A Delsarte–Yudin test of the tensor product of simplices with 5 and 9 vertices as a ground state of 1/r on S³¹

N = 45 classical particles lie on the unit sphere in ℝ³², and r is the chord between two. The energy E sums 1/r over all 990 pairs, and E₀ is its minimum. The candidate is the tensor products of unit vectors to the vertices of regular simplices of 5 and 9 points.

Bounds are rounded outwards (lower ones down, upper ones up). Unlike other decimals, differences from a bound (also as percentages) use its printed value.

Inner products multiply. Changing a factor contributes −1/4 and −1/8 respectively, in 4 and 8 ways.

With t = x·y = 1 − r²/2, a pair has f(t) = 1/(2 − 2t)^(1/2). The zonal polynomials of S³¹ are P₁ = t, P₂ = (32t² − 1)/31, P₃ = (34t³ − 3t)/31, P₄ = (408t⁴ − 68t² + 1)/341, P₅ = (456t⁵ − 120t³ + 5t)/341, … Decimals are calculated from unrounded values, and then rounded.
t | partners n | f | P₂ | P₃ | P₄ | P₅
−1/4 | 4 | 0.6324555 | 1/31 | 7/992 | −53/10912 | 23/43648
−1/8 | 8 | 0.6666667 | −1/62 | 79/7936 | 19/174592 | −1657/1396736
1/32 | 32 | 0.7184212 | −1/32 | −49/16384 | 359/131072 | 1877/4194304
So E/N = ½ Σ n f = 15.42632. The candidate's structure factors S_k = 1 + Σ n P_k are S₁ = 0, S₂ = 0, S₃ = 16065/15872, S₄ = 1.0691, S₅ = 1.0069, so it's a 2-design. Any configuration's S_k are sums of squares, and for h = Σ c_k P_k,
2E/N = 45c₀ − h(1) + Σ n (f − h) + Σ_(k≥1) c_k S_k.
A bound needs h ≤ f and c₁, c₂, … ≥ 0.

Interpolating f at its own −1/4, −1/4, −1/8, −1/8, 1/32, 1/32 gives Newton coefficients 0.6324555, 0.2529822, 0.1656549, 0.1216227, 0.1075273, 0.09850987, and h = 0.7158857 + 0.374173 P₁ + 0.2856999 P₂ + 0.2241964 P₃ + 0.1490465 P₄ + 0.07366637 P₅. It proves E₀/N ≥ 15.1960, and misses the candidate by (c₃S₃ + c₄S₄ + c₅S₅)/2 ≈ 0.230.

In an ideal 2-design, the 44 partners would have Σt = −1, Σt² = 13/32. Radau quadrature puts them at −1 and the root of 1376t + 19, that is at −1, −0.0138, with weights 0.4, 43.6. Let h touch f nearby. The divided differences of f at −1, 0, 0 are
order 0: 0.5, 0.7071068, 0.7071068
order 1: 0.2071068, 0.3535534
order 2: 0.1464466
Newton's products expand as
t + 1 = 1 + P₁
(t + 1)t = 1/32 + P₁ + (31/32) P₂
So h = 0.7116832 + 0.3535534 P₁ + 0.1418702 P₂. The slack f − h = (t + 1)t² f⁽³⁾(ξ)/6 is nonnegative, like every derivative of f. Hence E₀/N ≥ (45c₀ − h(1))/2 ≈ (45 × 0.7116832 − 1.207107)/2, and
15.4093 ≤ E₀/N ≤ 15.4264.

These bounds differ by 0.0171, which is 5.2% of the 0.326 saved over random positions. Of the slack, 53.9% comes from t = −1/4, 34.5% from t = −1/8 and 11.6% from t = 1/32. The candidate is not a ground state: numerical descent reaches a verified E/N ≤ 15.4201, which is below the candidate's E/N by 0.00622, or 36% of the gap. So 15.4093 ≤ E₀/N ≤ 15.4201.

Lower degrees give 15.382 (degree 1, contacts at −0.023).